Ising network of six spins with a mode that stretches two bonds

With Pauli matrices X, Y, Z, and no cut-off on the quanta, whose energy is the unit,
H = h + a†a + gV(a + a†), g = 0.5,
h = 0.25(X₁ + X₂ + X₃ + X₄ + X₅ + X₆) − 0.5(Z₁Z₂ + Z₂Z₃ + Z₂Z₄ + Z₂Z₅ + Z₂Z₆ + Z₅Z₆),
V = Z₂Z₄ + Z₅Z₆.
Enclose the lowest energy E.

Bounds are rounded outwards (lower ones down, upper ones up). Gaps come from the printed numbers.

h has the lowest level −3.256. With |A|² = A†A, dropping |a + gV|² leaves h − 0.25V² ≥ −4.204, where
V² = 2 + 2Z₂Z₄Z₅Z₆.
The bound ignores the commutators
C = [h, V] = −0.5i(Y₂Z₄ + Z₂Y₄ + Y₅Z₆ + Z₅Y₆),
D = [V, C] = −X₂ − X₄ − X₅ − X₆,
C†C = 1 + 0.5(X₂X₄ + X₅X₆) + 0.5(Y₂Z₄Y₅Z₆ + Y₂Z₄Z₅Y₆ + Z₂Y₄Y₅Z₆ + Z₂Y₄Z₅Y₆).

Eigenstates have ⟨[H, Va]⟩ = ⟨(C − V)a − gV²⟩ = 0. Adding cg times this and its adjoint turns the square into |a + g(1 − c)V − gcC|², and leaves h − g²[(1 + c²)V² − c(1 − c)D + c²C†C]. Its lowest level, a lower bound on E for any c, is at least −4.201 at c = 0.02, −4.200 at 0.03, −4.199 at 0.05, −4.202 at 0.1 and −4.211 at 0.15 (near the best of eleven values tried, 20 ms in all). For c = 0.05 the operator is
h − 0.250625V² + 0.011875D − 0.000625C†C = −0.501875 + 0.25(X₁ + X₃) + 0.238125(X₂ + X₄ + X₅ + X₆) − 0.5(Z₁Z₂ + Z₂Z₃ + Z₂Z₄ + Z₂Z₅ + Z₂Z₆ + Z₅Z₆) − 0.0003125(X₂X₄ + X₅X₆) − 0.0003125(Y₂Z₄Y₅Z₆ + Y₂Z₄Z₅Y₆ + Z₂Y₄Y₅Z₆ + Z₂Y₄Z₅Y₆) − 0.50125Z₂Z₄Z₅Z₆.

The adiabatic bound works with the coordinate q = (a + a†)/2 instead. The zero-point energy of an oscillator of frequency κ gives a†a ≥ (1 − κ²)q² − (1 − κ)/2, and what is left can be minimized at each q. The lowest level of h + qV is concave in q, so it lies above its chords, and its slope is at most 2 in size. At q = −1.2, −1, …, 1.2 it is at least −5.575, −5.181, −4.788, −4.397, −4.01, −3.628, −3.256, −2.906, −2.614, −2.461, −2.464, −2.594, −2.838. With κ = 0.25 the worst piece is −3.211 + 1.97q + 0.9375q² − 0.375, at q ≈ −1.051, so E ≥ −4.621. A finer and wider grid gives −4.620 at κ = 0.25, and a coherent state at q = −1 gives E ≤ −4.180.

Ritz gives −3.826 with 1 quantum, −4.055 with 2, −4.174 with 4 and −4.1845609 with 8. From below, E ≥ x if every 64×64 pivot Fₙ = h + n − x − (n + 1)g²VFₙ₊₁⁻¹V is positive, where a completed square shows Fₙ ≥ n/2 for large n. With that and Ritz at 18 quanta, E is in [−4.1845678, −4.1845677] (70 ms). Relative to the shift from h's level (≈ 0.929) the gaps are 2.1% (square), 1.6% (commutator) and 47% (adiabatic).

uncertified means | h | V² | D | C†C
lowest level at c = 0 | −3.24 | 3.87 | 0.70 | 1.03
at c = 0.05 | −3.23 | 3.89 | 0.66 | 1.03
Ritz state, with ⟨a†a⟩ ≈ 0.96 | −3.22 | 3.92 | 0.54 | 1.04

As g varies, with the lower bounds on the left:
g | square | commutator (c) | adiabatic (κ) | E | coherent state
0.125 | −3.313 | −3.313 (0.1) | −3.503 (0.75) | [−3.311, −3.310] | −3.308
0.25 | −3.488 | −3.485 (0.1) | −3.797 (0.55) | [−3.478, −3.477] | −3.473
0.375 | −3.783 | −3.780 (0.05) | −4.162 (0.35) | [−3.768, −3.767] | −3.761
0.5 | −4.204 | −4.199 (0.05) | −4.620 (0.25) | [−4.185, −4.184] | −4.180
0.75 | −5.427 | −5.422 (0.05) | −5.879 (0.1) | [−5.408, −5.407] | −5.405
1 | −7.160 | −7.155 (0.03) | −7.628 (0.05) | [−7.144, −7.143] | −7.142